Density-matrix bounds for the chloromethyl cation (H₂CCl⁺) as the C–Cl bond stretches, (10e, 9o)

The model geometry is planar C2v, with these bond lengths in Å: C–Cl 1.59; each C–H 1.10. Angle: H1–C–H2 121°. From there C–Cl is set to r = 1.4, 1.59, 1.9, 2.3, 2.7 and 3.2 Å, the pieces moving rigidly. At each point H is the Coulomb Hamiltonian of 10 electrons in the 9 natural orbitals of a ¹A₁ CASSCF/def2-SVP solution, with 7 inner orbitals (5 a₁, 1 b₁, 1 b₂) kept full. This finite model is defined by its integrals in double precision, and its lower bounds say nothing about the continuum.

Orbitals at 1.59 Å (C2v labels; main atomic weights):
1 (b₂): Cl 3p
2 (a₁): σ(C–H); C 2s 49%, H 1s 37%
3 (b₂): σ(C–H); C 2p 60%, H 1s 38%
4 (a₁): σ(C–Cl); Cl 3p 56%, C 2p 35%
5 (b₁): π(C–Cl); Cl 3p 75%, C 2p 24%
6 (b₁): π*(C–Cl); C 2p 72%, Cl 3p 24%
7 (a₁): σ*(C–Cl); Cl 3p 37%, C 2p 27%, C 2s 20%
8 (b₂): σ*(C–H); H 1s 60%, C 2p 35%
9 (a₁): σ*(C–H); H 1s 55%, C 2s 22%

E(r) is H's lowest singlet eigenvalue, in millihartree (mEh) from −497.988 hartree. The correlation energy will mean its depth below the restricted Hartree–Fock solution of H that is reached from Φ, the closed-shell determinant of these orbitals with most weight in that state. How do the lower bounds hold up along this path, and do MP2 or coupled cluster fall below them?

Energy bounds are rounded outwards (lower ones down, upper ones up), and MP2, CCSD and CCSD(T) energies towards E. The bounds' gaps, and the percentages that follow, come from the printed numbers.

⟨H⟩ is linear in the one- and two-electron density matrices (the moments), so its minimum under conditions that every state obeys is a lower bound, here certified in interval arithmetic. The minimizing moments are called the optimum. With annihilators a, occupations n = a†a and their total N, ⟨B†B⟩ ≥ 0 for any linear combination B of monomials aa (D), a†a† (Q) or a†a (G). For aaa (T1) or a†aa (T2), the three-electron terms cancel in ⟨B†B + BB†⟩ ≥ 0. The moments are spin-invariant, and obey the sum rules ⟨X(N − 10)⟩ = ⟨XS_z⟩ = 0 for X = 1 or a†a.

Full CI gives the trial state Ψ (¹A₁), which is numerically exact, so the gaps below are the lower bounds' own slack.
r | natural occupations | weight of Φ | correlation energy | E ≤
1.4 Å | 2.00 1.98 1.98 1.98 1.96 0.04 0.02 0.02 0.02 | 0.95 | 90.4 | −49.572
1.59 Å | 2.00 1.98 1.98 1.97 1.95 0.05 0.03 0.02 0.02 | 0.94 | 96.4 | −99.006
1.9 Å | 2.00 1.98 1.98 1.94 1.93 0.07 0.06 0.02 0.02 | 0.92 | 107 | −61.905
2.3 Å | 2.00 1.98 1.98 1.92 1.86 0.15 0.08 0.02 0.02 | 0.87 | 116 | 15.43
2.7 Å | 2.00 1.98 1.97 1.95 1.69 0.31 0.06 0.02 0.02 | 0.81 | 133 | 67.04
3.2 Å | 2.00 2.00 1.98 1.97 1.39 0.61 0.02 0.02 0.02 | 0.68 | 174 | 93.42

Lower bounds, with each gap as a share of the correlation energy:
r | DQ | DQG | DQG+T1 | DQG+T1+T2
1.4 Å | −499 (497%) | −64.63 (17%) | −54.75 (5.7%) | −49.890 (0.35%)
1.59 Å | −605 (525%) | −115.41 (17%) | −104.68 (5.9%) | −99.478 (0.49%)
1.9 Å | −703 (599%) | −81.26 (18%) | −69.42 (7.0%) | −63.027 (1.0%)
2.3 Å | −794 (698%) | −9.2 (21%) | 3.64 (10%) | 12.44 (2.6%)
2.7 Å | −854 (693%) | 39.2 (21%) | 51.71 (12%) | 62.54 (3.4%)
3.2 Å | −936 (592%) | 63.0 (17%) | 78.23 (8.7%) | 87.23 (3.6%)
mean seconds | 0.1 | 0.3 | 0.6 | 4.5

Next is the DQG optimum, uncertified. An eigenvalue is the least value of a condition's mean square over B with coefficients of norm 1 (– if above −10⁻⁵). At 2.7 Å and 3.2 Å another singlet is so close that the optimum may resemble a mixture of states.
r | DQG gap | largest difference from Ψ's occupations | T1 eigenvalue | T2 eigenvalue | gap closed by T1
1.4 Å | 15.058 | 0.011 | −0.0069 | −0.012 | 66%
1.59 Å | 16.404 | 0.013 | −0.0080 | −0.013 | 65%
1.9 Å | 19.355 | 0.018 | −0.010 | −0.016 | 61%
2.3 Å | 24.63 | 0.049 | −0.014 | −0.022 | 52%
2.7 Å | 27.84 | 0.12 | −0.021 | −0.031 | 45%
3.2 Å | 30.42 | 0.27 | −0.032 | −0.047 | 50%

At 1.59 Å, Ψ has the leading weights |222220000⟩ 0.941, |222202000⟩ 0.015, |222111100⟩ 0.012 (digits are occupations of that point's natural orbitals, in order). The DQG optimum violates T1, for example on orbitals 2 [σ(C–H)], 6 [π*(C–Cl)] and 9 [σ*(C–H)]. For B = a₉↑a₆↑a₂↑ (braces are anticommutators), {B†, B} = n₂↑n₆↑n₉↑ + (1−n₂↑)(1−n₆↑)(1−n₉↑) = 1 − n₂↑ − n₆↑ − n₉↑ + n₂↑n₆↑ + n₂↑n₉↑ + n₆↑n₉↑ has the mean 0.002 in Ψ, but −0.002 in that optimum. Alone, this inequality gives E ≥ −115.29, closing 0.7% of the gap.

That optimum also violates T2, for example on orbitals 2, 3 [σ(C–H)] and 6 [π*(C–Cl)]. For B = a†₃↓a₆↓a₂↑, {B†, B} = n₂↑(1−n₃↓)n₆↓ + (1−n₂↑)n₃↓(1−n₆↓) = n₃↓ − n₂↑n₃↓ + n₂↑n₆↓ − n₃↓n₆↓ has the mean 0.0046 in Ψ, but −0.0017 in that optimum. Alone, this inequality gives E ≥ −115.38, closing 0.2% of the gap.

At 3.2 Å, where the DQG gap is largest in mEh, Ψ has the leading weights |222220000⟩ 0.677, |222202000⟩ 0.292, |221120101⟩ 0.0041. The DQG optimum violates T1, for example on orbitals 4 [σ(C–H)], 8 [C 2pπ] and 9 [σ*(C–H)]. For B = a₉↑a₈↑a₄↑, {B†, B} = n₄↑n₈↑n₉↑ + (1−n₄↑)(1−n₈↑)(1−n₉↑) = 1 − n₄↑ − n₈↑ − n₉↑ + n₄↑n₈↑ + n₄↑n₉↑ + n₈↑n₉↑ has the mean 0.002 in Ψ, but −0.009 in that optimum. Alone, this inequality gives E ≥ 64.2, closing 3.9% of the gap.

That optimum also violates T2, for example on orbitals 2 [Cl 3pπ], 4 [σ(C–H)] and 8 [C 2pπ]. For B = a†₂↓a₈↑a₄↓, {B†, B} = (1−n₂↓)n₄↓n₈↑ + n₂↓(1−n₄↓)(1−n₈↑) = n₂↓ − n₂↓n₄↓ − n₂↓n₈↑ + n₄↓n₈↑ has the mean 0.007 in Ψ, but −0.006 in that optimum. Alone, this inequality gains next to nothing.

MP2, CCSD (iterated from the CISD amplitudes) and CCSD(T) are floating-point values for the same H, on the restricted Hartree–Fock solution that Φ relaxes to. A ? means that the printed bounds do not decide. Unmarked values lie above E.
r | HOMO–LUMO gap (hartree) | MP2 | CCSD | CCSD(T)
1.4 Å | 0.61 | −32.6 | −48.52 | −49.31
1.59 Å | 0.57 | −79.8 | −97.0 | −98.63
1.9 Å | 0.50 | −34.7 | −57.5 | −61.10
2.3 Å | 0.47 | 55.6 | 20.3 | 17.7
2.7 Å | 0.38 | 115.2 | 70.4 | 69.1
3.2 Å | 0.27 | 157.5 | 96.3 | 93.19 ?
None of the values shown falls below a lower bound.

One point's lower bound and another's upper bound enclose E(3.2 Å) − E(1.59 Å), which the trial energies put at 192.426.
conditions | at least | at most | width over that
DQG | 63.0 − (−99.006) = 162.006 | 93.42 − (−115.41) = 208.83 | 24%
DQG+T1 | 78.23 − (−99.006) = 177.236 | 93.42 − (−104.68) = 198.1 | 11%
DQG+T1+T2 | 87.23 − (−99.006) = 186.236 | 93.42 − (−99.478) = 192.898 | 3.5%
DQG proves that 1.59 Å is the lowest of these points in this orbital space, whereas DQ cannot rule out 1.4 Å, 1.9 Å, 2.3 Å, 2.7 Å or 3.2 Å.